The order of the levels of a sum of two powers

In the continuum in three dimensions, H = −∇² + V(r) (ħ = 1, mass ½), with V(r) = r² + r^(3/2). A level's label starts with its number of radial nodes plus one. In what order do the lowest levels come, and how short a proof does each step have?

Bounds are rounded outwards (lower ones down, upper ones up), and each staircase's heights away from the curve that it bounds, sometimes with an extra margin. Gaps between levels come from the printed numbers.

At a fixed energy ε, the reduced radial function obeys w″ = Qw, with Q = ℓ(ℓ + 1)/r² + (V − ε). By Sturm's theorem its zeros count the sector's levels below ε, and raising Q can only remove zeros. So a staircase above Q can prove that one level is below ε, and a staircase below Q that the next is above. The table lists consecutive levels from a validated integration, with the running number of states, not counting spin. It then gives the uncertified kinetic energy, the gap to the next level, between the middles of their intervals and relative to the lower one's kinetic energy, a separating ε, and the fewest steps found for the two staircases, with at most 60 each and round radii.

level | E between | states | ⟨T⟩ | gap | ε | steps
1s | 4.153 and 4.154 | 1 | 1.95 | 133% | 5 | 6 + 2
1p | 6.745 and 6.746 | 4 | 3.17 | 78% | 8 | 8 + 5
2s | 9.2035 and 9.2036 | 5 | 4.35 | 1.8% | – | none found
1d | 9.2832 and 9.2833 | 10 | 4.38 | 55% | 10.5 | 8 + 8
2p | 11.6979 and 11.6980 | 13 | 5.54 | 1.6% | – | none found
1f | 11.7846 and 11.7847 | 20 | 5.57 | 42% | 13 | 8 + 8
3s | 14.1160 and 14.1161 | 21 | 6.70 | 0.82% | – | none found
2d | 14.1712 and 14.1713 | 26 | 6.72 | 1.3% | – | none found
1g | 14.2598 and 14.2599 | 35 | 6.75 | – | – | –

Three of these pairs of staircases are written out below. On a step of height ±k², let a be k times its length. Then y = w′/w becomes k(y + k tanh a)/(k + y tanh a) for +k², and k(y − k tan a)/(k + y tan a) for −k². w starts at zero, and the last step adds a zero if it's entered with y < −k. A wall is an infinitely high step, which starts w at zero or ends the count. Each row gives the radius where a step ends, its height (proved in interval arithmetic), a, the new y and the zeros so far. The proof itself uses unrounded a and y.

For 1p < 8, Q = 2/r² − 8 + r^(3/2) + r², and a staircase above Q must give at least one zero:
r | height | a | y | zeros
0.28 | wall | – | ∞ | 0
0.52 | 17.74 | 1.011 | 5.498 | 0
0.75 | 0.05 | 0.05143 | 2.434 | 0
1.45 | −3.2 | 1.252 | −0.5833 | 0
1.75 | −1.96 | 0.4200 | −1.485 | 0
2.15 | 0.21 | 0.1833 | −3.396 | 0
3.1 | 7.28 | 2.563 | 2.993 | 1
∞ | wall | – | – | 1

For 2s > 8, Q = −8 + r^(3/2) + r², and a staircase below Q must give at most one zero:
r | height | a | y | zeros
1.35 | −8.01 | 3.821 | 3.506 | 1
1.75 | −4.61 | 0.8588 | 0.3519 | 1
2.1 | −2.63 | 0.5676 | −0.5992 | 1
2.5 | −0.55 | 0.2966 | −1.097 | 1
∞ | 2.2 | – | k ≈ 1.483 | 1

For 1d < 10.5, Q = 6/r² − 10.5 + r^(3/2) + r², and a staircase above Q must give at least one zero:
r | height | a | y | zeros
0.53 | wall | – | ∞ | 0
0.84 | 11.53 | 1.053 | 4.338 | 0
1.1 | −0.52 | 0.1875 | 1.962 | 0
1.75 | −3.16 | 1.155 | −0.5907 | 0
2.05 | −1.93 | 0.4168 | −1.485 | 0
2.45 | 0.34 | 0.2332 | −3.246 | 0
3.4 | 7.85 | 2.662 | 3.200 | 1
∞ | wall | – | – | 1

For 2p > 10.5, Q = 2/r² − 10.5 + r^(3/2) + r², and a staircase below Q must give at most one zero:
r | height | a | y | zeros
0.35 | 6.15 | 0.8680 | 3.541 | 0
0.57 | −3.59 | 0.4168 | 1.479 | 0
1.75 | −6.51 | 3.011 | 1.964 | 1
2.05 | −4.47 | 0.6343 | 0.2428 | 1
2.3 | −2.89 | 0.4250 | −0.4946 | 1
2.6 | −1.35 | 0.3486 | −1.085 | 1
3 | 0.74 | 0.3441 | −1.373 | 1
∞ | 3.91 | – | k ≈ 1.977 | 1

For 1f < 13, Q = 12/r² − 13 + r^(3/2) + r², and a staircase above Q must give at least one zero:
r | height | a | y | zeros
0.72 | wall | – | ∞ | 0
1.05 | 11.28 | 1.108 | 4.180 | 0
1.35 | 0.07 | 0.07937 | 1.866 | 0
2.05 | −3 | 1.212 | −0.7116 | 0
2.35 | −1.7 | 0.3912 | −1.612 | 0
2.75 | 0.71 | 0.3370 | −3.537 | 0
3.7 | 8.69 | 2.800 | 3.198 | 1
∞ | wall | – | – | 1

For 3s > 13, Q = −13 + r^(3/2) + r², and a staircase below Q must give at most two zeros:
r | height | a | y | zeros
1.15 | −13.1 | 4.162 | 2.220 | 1
2 | −10.5 | 2.754 | 4.914 | 2
2.25 | −6.2 | 0.6225 | 1.294 | 2
2.5 | −4.6 | 0.5362 | 0.01439 | 2
2.75 | −2.8 | 0.4183 | −0.7267 | 2
3.1 | −0.9 | 0.3320 | −1.432 | 2
3.9 | 2 | 1.131 | −1.596 | 2
∞ | 9.9 | – | k ≈ 3.146 | 2